Ground state of 25 particles with the Coulomb repulsion 1/r in a hard-walled disc

25 identical classical particles are confined to the disc ρ ≤ 1 in 2 dimensions. Each of the 300 pairs adds v = 1/r, with r the straight-line distance. Enclose the lowest energy E₀ over all configurations.

Bounds, including the cost of any other n, are rounded outwards (lower ones down, upper ones up). Gaps come from the printed bounds.

The tangent in r² at r = 1.44 gives v ≥ 1.0416 − 0.16745r² (rounded outwards). All points lie in a ball of squared radius 1, so Σ_pairs r² ≤ 625, and E₀ ≥ 207. A regular 25-gon at ρ = 1 has the distances 0.251, 0.497, 0.736, 0.964, 1.176, 1.369, 1.541, 1.689, 1.81, 1.902, 1.965, 1.996. Unrounded, they give v = 3.989, 2.011, 1.358, 1.038, 0.8507, 0.7304, 0.6489, 0.5922, 0.5526, 0.5257, 0.5090, 0.5010, so E₀ ≤ 332.7.

The best of 600 numerical descents (5 mirror lines), with its particles grouped by ρ, and with distances and energies from the unrounded positions:
particles | ρ | azimuths φ (°) | nearest r | Σv within
5 | 0.471 | 9 81 153 225 297 | 0.54 | 14.6232
20 | 1 | 0 18 36 54 72 90 108 126 144 162 180 198 216 234 252 270 288 306 324 342 | 0.312 | 198.6935
Pairs between rows add 106.3488. The total, verified and rounded up, gives E₀ ≤ 319.666.

Let K(x, x′) = Σ_m K_m(ρ, ρ′) cos m(φ − φ′). If each K_m is a positive semidefinite form in a few functions of ρ, then Σ_ij K, with i = j included, is a sum of squares. Subtracting it and sharing the one-body terms among the pairs gives E₀ ≥ 300 min [v − 2K(x, x′) + W(x) + W(x′)] with W = −K(x, x)/24. With functions adapted to the trial configuration above, a semidefinite program picks K at sampled positions, and the minimum is then bounded rigorously on small cells that cover all positions. Its dual, the relaxed optimum, is a pair distribution that no configuration need have. The table gives its (uncertified) particle count and mean ρ in zones cut midway between the rows above. Gaps are relative to 25a|v′(a)| = 79.9, with a = 0.313 the median nearest distance.
functions for m = 0, 1, … | relaxed optimum | lower bound | gap | seconds
3 2 2 1 1 | 0.01 at 0.35, 24.99 at 1 | 278.0 | 52% | 6.5
4 3 2 2 2 1 1 1 | 1.97 at 0.3, 23.03 at 1 | 303.8 | 20% | 7.5
6 4 4 3 3 3 2 2 1 1 1 1 1 | 3.93 at 0.42, 21.07 at 1 | 317.16 | 3.1% | 8.9
8 6 6 5 5 5 4 4 3 3 3 2 2 1 1 1 1 1 | 4.44 at 0.44, 20.56 at 1 | 319.474 | 0.24% | 19
10 9 8 8 7 7 6 6 6 5 5 4 4 4 3 3 2 2 2 2 1 1 1 1 1 | 4.53 at 0.45, 20.47 at 1 | 319.537 | 0.16% | 21

A harmonic costs nothing on a thin ring where its own sum vanishes. On the trial's largest row, the unrounded angles give Σ_ij cos m(φ − φ′) = 0, 0, 0, 0, 0.01, 0, 0, 0, 0, 0.0001, 0, 0, 0, 0 for m = 1 to 14. Of the best kernel's gap of 0.129 (with shares from unrounded values), 28% is the trial's Σ_ij K, led by m = 0 (27%). Passing from sampled positions to whole cells loses 40%, and the rest is pairs above the minimum.

The number n of particles with ρ < 0.75 is 5 in the trial and 4.53 in the best kernel's relaxed optimum. Once n is fixed, pairs with two, one or no particles there can have separate minima. For n = 5 a new kernel gives 10 × 1.09941 + 100 × 1.074111 + 190 × 1.059054 ≥ 319.625. One more kernel is made for n = 0 to 4 together and one for n = 6 to 25 together (52 s in all), and each n takes the best bound from any kernel, the earlier ones included:
n | E, at least
0 to 2 | 320.768
3 | 320.291
4 | 319.670
5 | 319.625
6 | 320.555
7 | 321.827
8 to 25 | 323.064
Every ground state thus has n = 5, and any other n costs at least 0.004 more. In all, 319.625 ≤ E₀ ≤ 319.666, a gap of 0.051% against the tangent's 141%.